Choosing moments to bound the energy of a wheel with 7 spokes in the Hubbard model

The eight sites have one orbital each, and the 14 bonds are 1–2–…–8, 1–7, 1–8, 2–8, 3–8, 4–8, 5–8 and 6–8. The Hamiltonian is H = −Σ tᵢⱼhᵢⱼ + U Σ nᵢ↑nᵢ↓, where hᵢⱼ = Σσ (c†ᵢσ cⱼσ + h.c.) hops along a bond. The hopping tᵢⱼ is −2 on 1–2, 1–7, 2–3, 3–4, 4–5, 5–6 and 6–7, and −1 on the other bonds, with U = 8.

E₀ is the lowest energy of this finite lattice model with seven electrons. Which of nine families of constraints raise a lower bound on it most cheaply?

Bounds are rounded outwards (lower ones down, upper ones up). Unless stated otherwise, gaps and percentages come from the printed numbers.

The one-electron levels are −3.604 (twice), −1.317, −0.890 (twice), 2.494 (twice) and 5.317, so seven free electrons leave an open shell, with one in the two orbitals at −0.890, at a total of −17.94. With the interaction, the best determinant found gives E₀ ≤ −8.963, and a Lanczos vector of spin 3/2 over 3920 determinants gives E₀ ≤ −10.729. Their difference, 1.766, serves as the correlation energy.

A ground state chosen with total Sᶻ = ½ makes the matrix ⟨A†B⟩ positive semidefinite for A, B in any list of operators, and has ⟨A†(Σnᵢ − 7)⟩ = ⟨A†(Sᶻ − ½)⟩ = 0, so the least ⟨H⟩ under these conditions is a lower bound. The first list has 1, cᵢσ, nᵢ, nᵢ↑nᵢ↓, cᵢ↑cᵢ↓, the spins Sᵢ and their adjoints. Averaging over the 14 permutations of the sites that preserve H leaves 49 unknown moments, and the bound is −17.628. No state has the optimal moments found. They make site 8 empty, single and double with probabilities p₀ = 0.000, p₁ = 1.000 and p₂ = 0.000, for which Cauchy–Schwarz limits √(⟨h₁₈⟩² + ⟨h₂₈⟩² + ⟨h₃₈⟩² + ⟨h₄₈⟩² + ⟨h₅₈⟩² + ⟨h₆₈⟩² + ⟨h₇₈⟩²) to √(8p₁)(√p₀ + √p₂) = 0.00, yet they have √(0.409² + 0.409² + 0.409² + 0.409² + 0.409² + 0.409² + 0.409²) = 1.08.

At site 1 the equations of motion are
  [c₁↑, H] = 2c₂↑ + 2c₇↑ + c₈↑ + 8n₁↓c₁↑,
  [n₁↓c₁↑, H] = 8n₁↓c₁↑ + 2(n₁↓c₂↑ − S⁻₁c₂↓ + c†₂↓c₁↑c₁↓) + 2(n₁↓c₇↑ − S⁻₁c₇↓ + c†₇↓c₁↑c₁↓) + (n₁↓c₈↑ − S⁻₁c₈↓ + c†₈↓c₁↑c₁↓).
They suggest some of these nine candidates, each taken together with adjoints, spin-rotated images and i ↔ j:
- Hubbard operators: nᵢ↓cᵢ↑ on the 8 sites
- bond hops: c†ᵢσ cⱼσ′ on the 14 bonds
- spin-dressed electrons: Sᶻᵢcⱼ↑ + S⁻ᵢcⱼ↓ on the 14 bonds
- charge-dressed electrons: nᵢcⱼ↑ on the 14 bonds
- spin twists: Sᵢ×Sⱼ on the 14 bonds
- spin-dressed Hubbard operators: Sᶻᵢ(nⱼ↓ − ½)cⱼ↑ + S⁻ᵢ(nⱼ↑ − ½)cⱼ↓ on the 14 bonds
- distant spin dressings: Sᶻᵢcₖ↑ + S⁻ᵢcₖ↓ on the 14 pairs i, k two bonds apart
- two-site density matrices: ρ ⪰ 0 on the 14 bonds
- three-site density matrices: ρ ⪰ 0 on the 28 connected triples

Each round tries every candidate left. The table gives the share of the remaining gap that it closes, and in brackets the moments that it adds. Of those that close at least 2% and a third of the round's largest share, the best per added moment is kept. A row ends when its family is kept. We stop after six rounds. Figures for sets whose bounds aren't printed use unrounded values.

candidate | round 1 | round 2 | round 3 | round 4 | round 5 | round 6
Hubbard operators | 64% (18)
bond hops | 60% (125) | 3% (119) | 3% (95) | 0.2% (80) | 6% (80) | 0.3% (80)
spin-dressed electrons | 0% (100) | 53% (111)
charge-dressed electrons | 24% (95) | 11% (103) | 6% (157) | 9% (211) | 13% (283) | 5% (283)
spin twists | 0% (27) | 0% (27) | 0.5% (22) | <0.1% (18) | 0.2% (13) | 0.1% (13)
spin-dressed Hubbard operators | 0% (112) | 11% (111) | 13% (156) | 16% (228)
distant spin dressings | 0% (97) | 29% (110) | 27% (192)
two-site density matrices | 27% (10) | 6% (0) | <0.1% (0) | <0.1% (0) | 11% (0)
three-site density matrices | 49% (402) | 33% (384) | 17% (317) | 9% (296) | 19% (240) | 8% (240)

round | added | moments | largest block | seconds for the kept set | E₀ ≥ | gap/correlation energy
1 | Hubbard operators | 67 | 14 | 0.06 | −13.206 | 140%
2 | spin-dressed electrons | 178 | 25 | 0.3 | −11.885 | 65%
3 | distant spin dressings | 370 | 39 | 0.9 | −11.572 | 48%
4 | spin-dressed Hubbard operators | 598 | 54 | 1.2 | −11.435 | 40%
5 | two-site density matrices | 598 | 54 | 1.4 | −11.356 | 36%
6 | three-site density matrices | 838 | 54 | 3.4 | −11.303 | 33%

The spin-dressed electrons work together with the Hubbard operators: they raise the bound by under 0.001 in round 1, but by 1.321 in round 2. Once the Hubbard operators are in, the gain from bond hops falls from 4.112 to 0.087. Leaving one family out of the final set multiplies its gap by 2.6 (Hubbard operators), 2.0 (spin-dressed electrons), 1.27 (distant spin dressings), 1.34 (spin-dressed Hubbard operators), 1.00 (two-site density matrices) and 1.09 (three-site density matrices).

Here are some uncertified moments of the optima found, beside the symmetry-averaged trial state's. Spin correlations are left out where the energy needn't fix them yet.

moment | round 1 | round 2 | round 6 | trial state
⟨n₁⟩ | 0.873 | 0.875 | 0.874 | 0.873
⟨n₈⟩ | 0.888 | 0.873 | 0.884 | 0.890
⟨n₁↑n₁↓⟩ | 0.048 | 0.060 | 0.067 | 0.075
⟨n₈↑n₈↓⟩ | 0.000 | 0.002 | 0.008 | 0.001
⟨h₁₂⟩ | −0.969 | −0.961 | −0.948 | −0.953
⟨h₁₈⟩ | −0.331 | −0.257 | −0.261 | −0.227
⟨S₁·S₂⟩ | – | −0.286 | −0.242 | −0.183
⟨S₁·S₈⟩ | – | 0.021 | 0.014 | 0.063

The mean occupations per one-electron orbital, each rounded on its own, are:

level | round 1 | round 2 | round 6 | trial state
−3.604 | 1.819 | 1.823 | 1.822 | 1.826
−1.317 | 1.104 | 1.016 | 1.032 | 0.995
−0.890 | 1.028 | 1.011 | 0.985 | 0.980
2.494 | 0.100 | 0.117 | 0.128 | 0.140
5.317 | 0.002 | 0.082 | 0.096 | 0.111

With the multipliers checked in interval arithmetic, the families kept give −11.303 ≤ E₀ ≤ −10.729. For other values of U, here is the bracket with the first list and Hubbard operators, and the share of it that one more family closes.

U | −8 | −2 | 1 | 2 | 4 | 16
E₀ ≤ | −34.665 | −21.474 | −16.356 | −15.290 | −13.429 | −8.087
E₀ ≥ | −37.036 | −22.133 | −16.834 | −16.104 | −14.903 | −11.386
bond hops | 6% | 5% | 4% | 2% | 1% | 1%
spin-dressed electrons | 10% | 20% | 51% | 64% | 58% | 53%
charge-dressed electrons | 32% | 32% | 12% | 10% | 9% | 17%
spin twists | 0% | 0% | 0% | 0% | 0% | 0%
spin-dressed Hubbard operators | 3% | 5% | 7% | 5% | 7% | 19%
distant spin dressings | 11% | 32% | 48% | 49% | 40% | 20%
two-site density matrices | 6% | 2% | 0.1% | 0.2% | 1% | 25%
three-site density matrices | 30% | 19% | 18% | 18% | 23% | 48%